Order of two Bloch levels at M in a simple cubic lattice with space group Pm3̄

A particle in the infinite continuum has H = −∇² + V, with

V = 0.3 C₁
C₁ = cos(2x + z) + cos(2x − z) + cyclic

Lengths are in units of a/2π and energies of (2πħ/a)²/2m, for a cube of side a. Reciprocal vectors G = (h, j, l) have integer entries, and |G|² = h² + j² + l².

At Bloch vector k = (1/2, 1/2, 0), sector A is even under (x, y, z) → (x, y, −z), and odd under (−x, y, z) and (x, −y, z). Sector B is even under (−x, y, z), (x, −y, −z) and (x, −y, z). Bound their lowest levels, E_A and E_B, and Δ = E_B − E_A. “+ cyclic” adds the two images, under x → y → z → x, of all the terms before it in its sum.

Bounds are rounded outwards (lower ones down, upper ones up), and each term in a sum's upper bound is rounded up. Percentages and bounds on Δ come from the printed numbers.

Term by term, V ≥ v = −(0.3×6) = −1.8.

Sector A has symmetrized waves of kinetic energy 0.5, 1.5, 2.5, …, of which nine are needed.

function | kinetic energy t | mean square
f₁ = sin(x/2) sin(y/2) | 0.5 | 1/4
f₂ = sin(x/2) sin(3y/2) | 2.5 | 1/4
f₃ = sin(3x/2) sin(y/2) cos z | 3.5 | 1/8
f₄ = sin(3x/2) sin(3y/2) | 4.5 | 1/4
f₅ = sin(x/2) sin(y/2) cos 2z | 4.5 | 1/8
f₆ = sin(x/2) sin(5y/2) | 6.5 | 1/4
f₇ = sin(x/2) sin(3y/2) cos 2z | 6.5 | 1/8
f₈ = sin(5x/2) sin(y/2) cos z | 7.5 | 1/8
f₉ = sin(3x/2) sin(5y/2) | 8.5 | 1/4

C₁f₁ = (1/2) f₂ − f₃ − (1/2) f₄ − f₅ − (1/2) f₆ + f₇ + f₈ + (1/2) f₉
Vf₁ = 0.15 f₂ − 0.3 f₃ − 0.15 f₄ − 0.3 f₅ − 0.15 f₆ + 0.3 f₇ + 0.3 f₈ + 0.15 f₉

So f₁ has energy θ = 0.5, and squared couplings (after normalization) w₂ = 0.15² = 0.0225, w₃ = 0.3²/2 = 0.045, w₄ = 0.15² = 0.0225, w₅ = 0.3²/2 = 0.045, w₆ = 0.15² = 0.0225, w₇ = 0.3²/2 = 0.045, w₈ = 0.3²/2 = 0.045 and w₉ = 0.15² = 0.0225. W = V − v is nonnegative with mean 1.8 in f₁, so Cauchy–Schwarz gives W ≥ |Wf₁⟩⟨Wf₁|/⟨f₁, Wf₁⟩ (Aronszajn). This rank-one term lifts the lowest level of −∇² + v from −1.3 to at least E, for any E between that and the next level, −0.3, at which Σ w/(t + v − E) ≤ 1.8²/(E + 1.3) − 1.8. At E = −0.31 the left side is 0.0225/1.01 + 0.045/2.01 + 0.0675/3.01 + 0.0675/5.01 + 0.045/6.01 + 0.0225/7.01 ≤ 0.023 + 0.023 + 0.023 + 0.014 + 0.008 + 0.004 = 0.095 and the right is at least 1.472, so E_A ≥ −0.31. V averages −0.15 in f₃, so f₁ + u f₃ has energy (0.5 − 0.3 u + 1.675 u²)/(1 + 0.5 u²), and u = 0.1 gives E_A ≤ 0.49.

Sector B starts at t = 0.5, 1.5, 2.5, …, of which nine are needed.

function | t | mean square
g₁ = cos(x/2) cos(y/2) | 0.5 | 1/4
g₂ = cos(x/2) cos(3y/2) | 2.5 | 1/4
g₃ = cos(3x/2) cos(y/2) cos z | 3.5 | 1/8
g₄ = cos(3x/2) cos(3y/2) | 4.5 | 1/4
g₅ = cos(x/2) cos(y/2) cos 2z | 4.5 | 1/8
g₆ = cos(x/2) cos(5y/2) | 6.5 | 1/4
g₇ = cos(x/2) cos(3y/2) cos 2z | 6.5 | 1/8
g₈ = cos(5x/2) cos(y/2) cos z | 7.5 | 1/8
g₉ = cos(3x/2) cos(5y/2) | 8.5 | 1/4

C₁g₁ = (1/2) g₂ + g₃ + (1/2) g₄ + g₅ + (1/2) g₆ + g₇ + g₈ + (1/2) g₉
Vg₁ = 0.15 g₂ + 0.3 g₃ + 0.15 g₄ + 0.3 g₅ + 0.15 g₆ + 0.3 g₇ + 0.3 g₈ + 0.15 g₉

Here θ = 0.5, and w₂ = 0.15² = 0.0225, w₃ = 0.3²/2 = 0.045, w₄ = 0.15² = 0.0225, w₅ = 0.3²/2 = 0.045, w₆ = 0.15² = 0.0225, w₇ = 0.3²/2 = 0.045, w₈ = 0.3²/2 = 0.045 and w₉ = 0.15² = 0.0225. Now W has mean 1.8, and E = −0.31 lies between −1.3 and −0.3. The sum is 0.0225/1.01 + 0.045/2.01 + 0.0675/3.01 + 0.0675/5.01 + 0.045/6.01 + 0.0225/7.01 ≤ 0.023 + 0.023 + 0.023 + 0.014 + 0.008 + 0.004 = 0.095, against 1.8²/0.99 − 1.8 ≥ 1.472, so E_B ≥ −0.31. V averages 0.15 in g₃, so g₁ + u g₃ has energy (0.5 + 0.3 u + 1.825 u²)/(1 + 0.5 u²), and u = −0.095 gives E_B ≤ 0.49.

So far −0.8 ≤ Δ ≤ 0.8, which leaves the order open. Now let P project on a sector's n functions of least kinetic energy, listed above or not. Ritz's upper bound ignores the rest. Schur's lower bound keeps the couplings to them, but lowers V to −1.8 among them. Aronszajn's lowers W = V + 1.8 ≥ 0 to WP(PWP)⁻¹PW, and also bounds the second level, which Temple's inequality needs.

sector | n | Ritz (upper) | Schur | Aronszajn | Temple | (upper − best lower)/splitting | time
A | 1 | 0.50 | −0.31 | −0.31 | no bound | 7964% | 4 ms
A | 4 | 0.489 | 0.394 | 0.399 | 0.093 | 885% | 5 ms
A | 9 | 0.454 | 0.423 | 0.424 | 0.264 | 295% | 5 ms
A | 21 | 0.43120 | 0.43080 | 0.43081 | 0.42585 | 3.8% | 6 ms
A | 52 | 0.430865 | 0.430849 | 0.430850 | 0.430520 | 0.15% | 12 ms
A | 119 | 0.43085116 | 0.43085114 | 0.43085114 | 0.43085057 | 0.00020% | 32 ms
B | 1 | 0.50 | −0.31 | −0.31 | no bound | 7964% | 4 ms
B | 4 | 0.489 | 0.399 | 0.404 | 0.208 | 836% | 4 ms
B | 9 | 0.461 | 0.433 | 0.433 | 0.335 | 275% | 5 ms
B | 21 | 0.44124 | 0.44098 | 0.44098 | 0.43858 | 2.6% | 6 ms
B | 52 | 0.441032 | 0.441020 | 0.441020 | 0.440838 | 0.12% | 11 ms
B | 119 | 0.44102164 | 0.44102162 | 0.44102162 | 0.44102136 | 0.00020% | 31 ms

Hence 0.01017046 ≤ Δ ≤ 0.01017050, and A is lower. Among all the levels at this k (uncertified), E_A is band 1 and E_B is band 4.

First-order perturbation theory gives Δ = 0, missing the splitting. Second order gives 0.5 − 0.0225/2 − 0.045/3 − 0.0675/4 − 0.0675/6 − 0.045/7 − 0.0225/8 ≈ 0.43638 for A, which is provably too high, by about 54% of |Δ|. For B it gives 0.5 − 0.0225/2 − 0.045/3 − 0.0675/4 − 0.0675/6 − 0.045/7 − 0.0225/8 ≈ 0.43638, which is provably too low, by about 46% of |Δ|.

Against E_B ≈ 0.44102, at n = 9 the Ritz value, 0.46033, is 0.01931 too high and the Schur bound, 0.43334, is 0.00768 too low. The omitted part of the state has mean kinetic energy 7.1 and mean potential 0.1 (uncertified), where the bound assumes −1.8. Giving every omitted function the least of their kinetic energies, 6.5, makes the Schur bound 0.42950, which multiplies its error by 1.5.